Diamagnetism and the Landau bound combined

(a) A particle in the plane has H = Π² + V, where Π = p − A and ħ = 2m = 1. The field curl A is B = 3r + 2, and V = r². Enclose its lowest energy E₀ over all angular momenta.
(b) As in (a), with V = 2r².
(c) As in (a), with V = 4r².

Bounds are rounded outwards (lower ones down, upper ones up). Gaps and percentages come from the rounded numbers as printed.

(a) As [Π₁, Π₂] = iB, Π² − B is a square. By the diamagnetic inequality also Π² ≥ div W − W² for any radial field W, with div W = W′ + W/r. Mixing them in shares θ and 1 − θ gives H ≥ U = V + θB + (1 − θ)(div W − W²).

θ = 1 has U = r² + 3r + 2, and so E₀ ≥ 2.

θ = 0 with W = r has
  U = r² + (2 − r²) = 2
so E₀ ≥ 2.

θ = 3/4 with W = 2r + 1 has
  U = r² + (3/4)(3r + 2) + (1/4)(−4r² − 4r + 3 + 1/r) = 5r/4 + 9/4 + 1/(4r)
  r(U − 121/36) = 5r²/4 − 10r/9 + 1/4 = (5/4)(r − 4/9)² + 1/324 ≥ 0
so E₀ ≥ 121/36 > 3.361.

Upper bound. Take A azimuthal, of size r² + r. Radial states see the potential r⁴ + 2r³ + 2r². The state ψ = e^(−a²r²/2) has ⟨rⁿ⁺²⟩/⟨rⁿ⟩ = (n + 2)/(2a²) and ⟨r⟩ = √π/(2a), and kinetic energy a². So ⟨H⟩ = a² + 2/a⁴ + 3√π/(2a³) + 2/a², which has a minimum near a = 1.57, and a = 8/5 gives E₀ ≤ 64/25 + 625/2048 + 375√π/1024 + 25/32 < 4.296.

So 3.361 ≤ E₀ ≤ 4.296, a gap of 24% of ⟨Π²⟩ (3.87). Numerically (uncertified) E₀ ≈ 4.2780. On the same scale the lower bounds 2.000, 2.000 and 3.361 miss it by 59%, 59% and 24%, and the upper by 0.47%.

(b) θ = 1 has U = 2r² + 3r + 2, and so E₀ ≥ 2.

θ = 0 with W = 4r/3 has
  U = 2r² + (8/3 − 16r²/9) = 2r²/9 + 8/3
  U − 8/3 = 2r²/9 ≥ 0
so E₀ ≥ 8/3 > 2.666.

θ = 2/3 with W = 7r/3 + 2/3 has
  U = 2r² + (2/3)(3r + 2) + (1/3)(−49r²/9 − 28r/9 + 38/9 + 2/(3r)) = 5r²/27 + 26r/27 + 74/27 + 2/(9r)
  r(U − 37/10) = 5r³/27 + 26r²/27 − 259r/270 + 2/9 = (r − 2/5)²(5r/27 + 1/9) + (r − 9/20)² + 7/3600 ≥ 0
so E₀ ≥ 37/10 = 3.7.

Upper bound. Take A azimuthal, of size r² + r. Radial states see the potential r⁴ + 2r³ + 3r². The state ψ = e^(−a²r²/2) has ⟨rⁿ⁺²⟩/⟨rⁿ⟩ = (n + 2)/(2a²) and ⟨r⟩ = √π/(2a), and kinetic energy a². So ⟨H⟩ = a² + 2/a⁴ + 3√π/(2a³) + 3/a², which has a minimum near a = 1.62, and a = 5/3 gives E₀ ≤ 25/9 + 162/625 + 81√π/250 + 27/25 < 4.692.

So 3.700 ≤ E₀ ≤ 4.692, a gap of 25% of ⟨Π²⟩ (3.91). Numerically (uncertified) E₀ ≈ 4.6721. On the same scale the lower bounds 2.000, 2.666 and 3.700 miss it by 68%, 51% and 25%, and the upper by 0.51%.

(c) θ = 1 has U = 4r² + 3r + 2, and so E₀ ≥ 2.

θ = 0 with W = 2r has
  U = 4r² + (4 − 4r²) = 4
so E₀ ≥ 4.

θ = 1/2 with W = 8r/3 + 1/3 has
  U = 4r² + (1/2)(3r + 2) + (1/2)(−64r²/9 − 16r/9 + 47/9 + 1/(3r)) = 4r²/9 + 11r/18 + 65/18 + 1/(6r)
  r(U − 13/3) = 4r³/9 + 11r²/18 − 13r/18 + 1/6 = (r − 1/2)²(4r/9 + 1/6) + (8/9)(r − 3/8)² ≥ 0
so E₀ ≥ 13/3 > 4.333.

Upper bound. Take A azimuthal, of size r² + r. Radial states see the potential r⁴ + 2r³ + 5r². The state ψ = e^(−a²r²/2) has ⟨rⁿ⁺²⟩/⟨rⁿ⟩ = (n + 2)/(2a²) and ⟨r⟩ = √π/(2a), and kinetic energy a². So ⟨H⟩ = a² + 2/a⁴ + 3√π/(2a³) + 5/a², which has a minimum near a = 1.72, and a = 5/3 gives E₀ ≤ 25/9 + 162/625 + 81√π/250 + 9/5 < 5.412.

So 4.333 ≤ E₀ ≤ 5.412, a gap of 27% of ⟨Π²⟩ (4.03). Numerically (uncertified) E₀ ≈ 5.3925. On the same scale the lower bounds 2.000, 4.000 and 4.333 miss it by 84%, 35% and 26%, and the upper by 0.48%.